Effective mass along ∇z from the ground state's density, in a tetragonal lattice with space group P4₁22

In the infinite continuum, H = −∇² + (∇²√ρ)/√ρ has ground state √ρ, where

ρ = 1 − 0.35 C₁ − 0.25 C₂
C₁ = cos x + cos y
C₂ = sin x sin z − sin y cos z

The coordinates are the phases of the reciprocal basis vectors, in which ∇² = ∂x² + ∂y² + 0.25∂z². For small k along ∇z the lowest band is φ|k|². Bound φ = m/m*, which is also a mean-field condensate's superfluid fraction at this density.

Bounds are rounded outwards (lower ones down, upper ones up). Percentages come from the printed numbers.

For periodic u, the state √ρ exp(iκ(z + u)) has energy κ²J, where J = ⟨ρ|∇(z + u)|²⟩ is a mean over the cell. The best u is exact to order κ², so φ = min J/0.25. Subdividing the cell proves 0.21 ≤ ρ ≤ 1.79, so φ ≥ 0.21. By Cauchy–Schwarz, any conserved current also gives a lower bound. A uniform one gives φ ≥ 1/⟨1/ρ⟩ ≥ 0.79, and straight streamlines (Leggett) the mean of each line's harmonic mean, φ ≥ 0.96. At fixed z, ρ averages to 1, so no u(z) improves on φ ≤ 1.

Any u has a residual r = ∇·ρ∇(z + u), and correcting it would lower J by exactly ⟨r (−∇·ρ∇)⁻¹ r⟩. Replacing ρ there by its extremes puts the minimum between J − R/0.21 and J − R/1.79, where R = ⟨r (−∇²)⁻¹ r⟩. These five waves are needed, with −∇²f = tf:

wave | t | mean square
f₁ = sin x cos z + sin y sin z | 1.25 | 1/2
f₂ = cos x sin y sin z + sin x cos y cos z | 2.25 | 1/4
f₃ = sin x sin y cos 2z | 3 | 1/8
f₄ = sin 2x cos z + sin 2y sin z | 4.25 | 1/2
f₅ = cos 2x sin 2z − cos 2y sin 2z | 5 | 1/2

∇z·∇C₁ = 0 and ∇z·∇C₂ = 0.25 f₁. So u = 0 has r = −0.0625 f₁ and R = 0.0625²×(1/2)/1.25 ≈ 0.001563, giving 0.9702 ≤ φ ≤ 0.9966. Next vary u in f₁.

−∇·(C₁∇f₁) = (5/4) f₂ + (9/8) f₄
−∇·(C₂∇f₁) = −(3/2) f₃ − (5/8) f₅

With coefficient c₁, J = 0.25 + 0.0625 c₁ + 0.625 c₁². Near its minimum, u = −0.05 f₁ has J ≈ 0.24844 and
r = −0.021875 f₂ + 0.01875 f₃ − 0.0196875 f₄ + 0.0078125 f₅.
Then R ≈ 0.000120 (44% from f₂, 38% from f₄, 12% from f₃ and the rest from f₅), so 0.9914 ≤ φ ≤ 0.9935. The best u has the symmetry of ∇z·∇ρ, and all such waves up to a cutoff give:

symmetrized waves in u | J/0.25 ≤ | φ ≥ | φ ≤ | width/(1 − φ) | time
1 with t ≤ 1.25 | 0.9938 | 0.9914 | 0.9935 | 31% | 0.8 ms
3 with t ≤ 2.25 | 0.9936 | 0.9920 | 0.9934 | 20% | 0.6 ms
8 with t ≤ 4.25 | 0.99327 | 0.99282 | 0.99321 | 5.7% | 1 ms
20 with t ≤ 7.25 | 0.993160 | 0.993067 | 0.993149 | 1.2% | 0.9 ms
46 with t ≤ 13 | 0.993134 | 0.993120 | 0.993132 | 0.17% | 1 ms
103 with t ≤ 21.25 | 0.9931293 | 0.9931280 | 0.9931292 | 0.017% | 2 ms
228 with t ≤ 37 | 0.99312889 | 0.99312880 | 0.99312888 | 0.0012% | 6 ms

So 1.00691865 ≤ m*/m ≤ 1.00691875. Second order in ρ − 1 gives 1 − 0.001563/0.25, which is provably too high, by about 9.0% of 1 − φ. Along ∇x, φ lies in [0.91870, 0.91871], so that direction is heavier.

Changing the modulation gives:

ρ | second order | certified φ
1 − 0.175 C₁ − 0.125 C₂ | 0.99844 | [0.99840, 0.99841]
1 − 0.25 C₂ | 0.99375 | [0.99366, 0.99367]
1 − 0.35 C₁ | 1 | 1